Heat-bath dynamics of a solid-on-solid interface between two walls

Each site of an infinite chain has a height from 0 to 2. There may be no step of size 2. A configuration's weight has a factor 4 for each site of height 0. At rate 1 each site is redrawn given all the others. Bound the generator's gap Δ in equilibrium.

All bounds are rounded outwards (lower ones down, upper ones up). The percentage width comes from the printed bounds, as does the percentage after “at least”, which is rounded down.

Minus the generator is H = Σhᵢ, with projectors hᵢ = 1 − (conditional average over site i). In each context, with a dot for that site, the odds of 0:1:2 are
4:1:0 in 0·0 0·1 1·0
4:1:1 in 1·1
0:1:1 in 1·2 2·1 2·2
Elsewhere its value is forced.
The moves connect all fillings of 2 or more sites, so only constants are invariant.

Path coupling gives Δ ≥ κ if a one-site difference between two copies always heals faster, by κ, than it spreads. The same update rule extends to forbidden configurations, so the copies may pass through those. The difference heals at rate 1, and spreads at the total variation by which it shifts a neighbour's law. When the site beyond is 0, 1, 2, that is:
difference | either side | worst total
0/1 | 0, 1/6, 1/2 | 1
0/2 | 4/5, 4/5, 1/2 | 8/5
1/2 | 4/5, 2/3, 0 | 8/5
So κ = 1 − 8/5 = −3/5, which fails.

H² is H plus anticommutators, and only nearby ones can be negative. They obey {hᵢ,hⱼ} ≥ −c(hᵢ + hⱼ), with c the largest canonical correlation below 1 between the two sites, given the rest. The leading cases, one for each nonzero value:
context | joint weights | c²
0··1 | [[16,4,0], [4,1,1], [0,0,0]] | 2/15
0··2 | [[0,4,0], [0,1,1], [0,0,0]] | 4²/(4·2·5·1) = 2/5
1··1 | [[16,4,0], [4,1,1], [0,1,1]] | 225x² − 79x + 1 = 0, x = 0.338
1··2 | [[0,4,0], [0,1,1], [0,1,1]] | 1/3
So c ≤ 0.633: H² ≥ (1 − 2c)H has coefficient −0.266 and fails.

The transfer matrix on 0, 1, 2 is [[4,1,0], [4,1,1], [0,1,1]]. From x³ − 6x² + 4x + 4 = 0 its top eigenvalue is 5.051, with left vector (1, 0.2628, 0.06488) and right (1, 1.051, 0.2595). Unrounded, these give P(00) = 0.61234, P(01) = 0.16095, P(10) = 0.16095, P(11) = 0.04230, P(12) = 0.01044, P(21) = 0.01044, P(22) = 0.00258.

Upper bounds. A test function Σₓe^(ikx)uₓ gives Δ ≤ f/S, its Dirichlet form over its variance, per site. Below, [w] is 1 where the string w occurs and 0 elsewhere. For u = [2] at k = 0, f sums probability × rate × |change|² over one direction of each move that contributes: 1(2→0)1 0.00837 × 2/3 × 1; 1(2→1)1 0.00837 × 1/6 × 1; 1(2→1)2 0.00207 × 1/2 × 1; 2(2→1) 0.00258 × 1/2 × 1. S is the Fourier sum of the covariances at all distances, and both come from unrounded values. The best few distinct bounds from each length of string, with k the best multiple of π/2 or π/3 for each u:
u | mean | covariance at distance 0, 1, … | k | S | f | Δ ≤
height | 0.240 | 0.208, 0.0369, 0.0134 | 0 | 0.3193 | 0.1796 | 0.563
[0] | 0.773 | 0.175, 0.0144, 0.00814 | 0 | 0.226026 | 0.159124 | 0.705
[2] | 0.0130 | 0.0128, 0.00241, 0.000851 | 0 | 0.0200 | 0.00930 | 0.465
[1] − [2] | 0.201 | 0.186, −0.0163, 0.00273 | π | 0.2246 | 0.1740 | 0.775
[12] | 0.0104 | 0.0103, −0.000109, 0.000300 | 0 | 0.01087 | 0.007234 | 0.666
[22] | 0.00258 | 0.00257, 0.000504, 0.0000944 | 0 | 0.003860 | 0.003088 | 0.800
[012] | 0.00786 | 0.00780, −0.0000619, −0.0000619 | π | 0.007906 | 0.007415 | 0.938
[122] | 0.00207 | 0.00206, −4.27×10⁻⁶, −4.27×10⁻⁶ | 0 | 0.002076 | 0.001832 | 0.883
Optimizing u on 2, 3, 4, 5, 6 sites (4, 10, 24, 58, 140 parameters, 0.2 s) gives Δ ≤ 0.396, 0.357, 0.353, 0.352, 0.352 at k = 0.

Lower bounds. Let εₘ be the least nonzero level of m consecutive terms with the worst fixed boundary. Terms more than 1 apart commute, so their products are ≥ 0, and ‖h‖ ≤ 1. Squaring the block and adding its translates, as Knabe did, then gives Δ ≥ (mεₘ − 1)/(m − 1). Gosset and Mozgunov's weights j(m + 1 − j) on the terms give (28/27)(ε₆ − 3/28) at m = 6. A semidefinite program also finds a γ for which H² − γH splits into positive m-term pieces and positive distant products, so Δ ≥ γ.
m | largest matrix | εₘ ≥ | that boundary | Knabe | Gosset–Mozgunov | unknowns in the program | γ | seconds
2 | 7 | 0.3675 | 0…2 | none | none | 9 | fails (≈ −0.19) | 0.04
3 | 17 | 0.2884 | 1…2 | none | none | 79 | 0.201 | 0.1
4 | 41 | 0.2382 | 2…2 | none | 0.0454 | 528 | 0.298 | 0.3
5 | 99 | 0.2366 | 2…2 | 0.0457 | 0.102 | 3244 | 0.339 | 9.9
6 | 239 | 0.2474 | 2…2 | 0.0968 | 0.145 | – | not run | 0.2

So 0.339 ≤ Δ ≤ 0.352, a width of 3.7% of the upper bound. The level ε₆ ≤ 0.2475, with 7, 18, 25, 25, 18, 7% of its energy on successive terms, lies at least 26% below Δ: the ends put it inside the bulk gap.